Casimir inequalities for the spin-3/2 Heisenberg comb

Each cell n ∈ ℤ has spins aₙ and bₙ of length 3/2 (ħ = 1), and

H = Σₙ [2 aₙ·aₙ₊₁ + aₙ·bₙ].

Bound the ground-state energy per cell, e, in exact rationals by adding angular momenta.

Bounds and percentage ranges are rounded outwards (lower ends down, upper ends up), but a fraction's decimal after ≈ is rounded to the nearest. The gap and percentages come from the printed bounds.

Averaged over n, let x = ⟨aₙ·aₙ₊₁⟩ and y = ⟨aₙ·bₙ⟩, so that e = 2x + y. A block here is two groups of spins, with one coupling inside each and one between them. The pairs in a group of total length A add up to [A(A + 1) − Σs(s + 1)]/2, and groups of lengths A ≥ B have a scalar product in [−B(A + 1), AB]. A block's lowest level is a linear inequality on the means, and a linear program combines these.

Single bonds give x ≥ −15/4 and y ≥ −15/4, so e ≥ −15/2 − 15/4 = −45/4 = −11.25.

Blocks of three spins:
- a₂·(a₁ + a₃) ≥ −3/2×(3 + 1), so x ≥ −3 (the last optimum had −15/4).
- a₁·(b₁ + a₂) ≥ −3/2×(3 + 1), so x + y ≥ −6 (was −15/2).
Then e = x + (x + y) ≥ −3 − 6 = −9. An optimal point is x = −3, y = −3.

Blocks of four spins:
- a₂·(a₁ + b₂ + a₃) ≥ −3/2×(9/2 + 1), so 2x + y ≥ −33/4 (was −9).
Then e = (2x + y) ≥ −33/4 = −8.25. An optimal point is x = −9/4, y = −15/4. Such blocks of five or six gain nothing in x and y alone.

All two-group blocks of up to six among seven consecutive spins (ordered a₁, b₁, a₂, …), with 10 unknowns, stay at −33/4.

From above, take products of blocks in which two groups at full length are coupled to their least total spin. The projection theorem gives the moments, and a bond between blocks has their product. Periods of 1, 2, 3 and 4 cells were searched.
- Single spins, repeated every two cells: point a₁, b₂ up and b₁, a₂ down. Then x = −9/4 and y = −9/4, so e ≤ −27/4 = −6.75.
- Pairs: nothing lower was found.
- Up to five spins, repeated every four cells: couple a₂ + b₃ + a₄ (spin 9/2) with a₃ to total spin 3, pointing down, so that, for example, ⟨a₂·a₃⟩ = −11/4, ⟨aᶻ₂⟩ = −11/8 and ⟨aᶻ₃⟩ = 9/8; point a₁, b₂, b₄ up and b₁ down. Then x = (−2×33/16 − 2×11/4)/4 = −77/32 and y = (−9/4 − 2×33/16 − 11/4)/4 = −73/32, so e ≤ −227/32 ≈ −7.0938.

Numerically, locally translation-invariant density matrices on 6 spins certify e ≥ −8.118 (0.9 s for the best cluster tried), and a matrix-product state of bond dimension 32 certifies e ≤ −7.909 (0.9 s). The gap between the rational bounds −33/4 and −227/32 is 1.16, about 15% of |e| ≈ 7.909. By the numerical bounds, the rational lower bound's own error is 11 to 30% of that gap.

The matrix-product state has x = −2.616 and y = −2.677 (uncertified).

With coupling J on the y bonds, e = 2x + Jy. The inequalities above give:

J | optimal x, y | e ≥
0 to 1 | −3, −9/4 | −6 − (9/4)J
1 to 8 | −9/4, −15/4 | −9/2 − (15/4)J